Boundary terms in a cluster bound for the Hubbard model on the two-leg ladder at n = 1

Spin-½ electrons move on an infinite one-dimensional lattice with sites A and B in each cell. Each cell's bonds, with the far end's cell offset in brackets, are of two types:
  α (legs): A–A(1), B–B(1), with t = 1
  β (rungs): A–B, with t = 1.5
Each site has three bonds.

  H = −Σ_bonds t T_ij + Σ_sites (U/2) q_i²,

with T_ij = Σ_σ (c†_iσ c_jσ + h.c.) and q_i = n_i − 1. Here U = 1. There is n = 1 electron per site, and e is the ground-state energy per site.

Take the cluster A0 B0 A1 B1 A2 B2, with sites numbered 1 to 6 in that order. Sites are named by position, so B1 is site B of cell 1. Which equalities between the means of equivalent operators raise its lower bound on e most, starting from equal weights?

Bounds are rounded outwards (lower ones down, upper ones up). Gaps and percentages come from the printed numbers.

Averaging a ground state over the lattice's symmetries keeps its energy and gives equivalent terms equal means. All sites are equivalent. So if a cluster operator h has the same total coefficient, for each type of term, as one cell of H, then 2e = ⟨h⟩, which is at least the lowest level λ of h over all sectors of particle number and Sᶻ. Particle–hole symmetry makes a chemical potential unnecessary. A cluster's means refer to the lowest state of h, or to a mixture if there are several. The cluster has the bonds α 13 24 35 46, β 12 34 56. Equal weights give
  h = −0.5(T_12 + T_13 + T_24 + T_34 + T_35 + T_46 + T_56) + (1/6)(q_1² + q_2² + q_3² + q_4² + q_5² + q_6²),
and e ≥ −1.6781. The largest sector has 400 states. Some of the means that should agree are (uncertified)
  T_12 0.997, T_34 0.018.

Upper bounds come from trial states. Uncorrelated sites, filled at random so as to minimize just the on-site terms, have energy 0. A Hartree–Fock state in a doubled cell (local spins up to 0.07, hardly any net spin) gives e ≤ −1.4023. Matrix-product states of bond dimension 16, 40 and 100 give e ≤ −1.3589, −1.3975 and −1.4104. A gap is the distance from a lower bound to −1.4104, relative to the energy 1.4104 gained over the uncorrelated sites.

If operators F and G are equivalent in the lattice, a multiple of F − G may be added to h, and the best one forces ⟨F⟩ = ⟨G⟩. Below, operators are averaged over the permutations generated by (1 2)(3 4)(5 6) and (1 5)(2 6). We write S_i for the spin at i, X_ij = Σ_σ (c†_iσ c_jσ + h.c.)(n_i,−σ − ½), Y_ij = Σ_σ (c†_iσ c_jσ + h.c.)(n_i,−σ − n_j,−σ)², S_ij = ½ c†_i σ c_j + h.c. (σ being the Pauli matrices) and R_kij = c†_k↑ c†_k↓ (c_i↓ c_j↑ + c_j↓ c_i↑) + h.c. For the five types of operator whose means disagree most, among simple ones on up to three orbitals, imposing just the most violated relation gives
  T_12 − T_34, with mean 0.979: e ≥ −1.6018;
  Y_12 − Y_34, with mean 0.620: e ≥ −1.6159;
  q_3² T_12 − q_1² T_34, with mean 0.441: e ≥ −1.6107;
  R_123 − R_314, with mean 0.310: e ≥ −1.6229;
  q_3 T_14 − q_1 T_23, with mean 0.310: e ≥ −1.6319.
Each step below makes such trials and keeps the best, reoptimizing all coefficients. An arrow is a translation, and ~ another symmetry.
step | F | G | their sites | ⟨F⟩, ⟨G⟩ before | both after | lower bound | its rise as a share of the starting gap
1 | T_12 | T_34 | A0 B0 → A1 B1 | 0.997, 0.018 | 0.670 | −1.6018 | 29%
2 | q_3² | q_1² | A1 → A0 | 0.458, 0.412 | 0.442 | −1.5979 | 1.5%
3 | X_14 | X_32 | A0 B1 ~ A1 B0 | 0.030, 0.024 | 0.026 | −1.5978 | 0.04%
4 | S_1·S_23 | S_3·S_14 | A0 B0 A1 ~ A1 A0 B1 | −0.159, −0.163 | −0.162 | −1.5978 | 0%

Steps 3 and 4 bring in operators that h did not contain. Rounded to three decimals, the final certificate adds to h
  0.356(T_12 − T_34) + 0.317(q_3² − q_1²) + 0.052(X_14 − X_32) + 0.065(S_1·S_23 − S_3·S_14).
With 0, 1, 2, … electrons the lowest levels are about 1.00, −0.60, −2.05, −2.44, −2.80, −3.02, −3.195, −3.02, −2.80, −2.44, −2.05, −0.60, 1.00. The proved minimum gives e ≥ −3.1955/2 ≥ −1.5978.

Optimizing the weights of H's terms imposes 2 relations and gives −1.5979. Whole families, with P_ij = c†_i↑ c†_i↓ c_j↓ c_j↑ + h.c., add to that:
family | more relations | lower bound | share of that gap closed
+ the families on up to two orbitals together | 6 | −1.5977 | 0.1%
+ the families on up to three orbitals together | 14 | −1.5977 | 0.1%
The families X_ij, q_k² T_ij, S_k·S_ij, R_kij, q_k² S_i·S_j, P_ij, q_k T_ij, q_i q_j, S_i·S_j, Y_ij and q_i² q_j², with 14 relations in all, gain next to nothing alone and have no row. The last row took 0.1 s from a warm start, and the four chosen relations reach 99.9% of its gain over their starting point.

The gap 0.1873 of the best bound splits among the terms of H by the difference of their uncertified means:
term | coefficient per site | mean in the bound | in the best trial state | part of the gap
q_i² | 0.5 | 0.443 | 0.434 | −0.005
T_ij on α bonds | −1 | 1.314 | 0.804 | 0.510
T_ij on β bonds | −0.75 | 0.674 | 1.098 | −0.318

Result: −1.5977 ≤ e ≤ −1.4104, a gap of 13%. The lower bound comes from adding the families on up to two orbitals together, by a separate certificate that is not shown.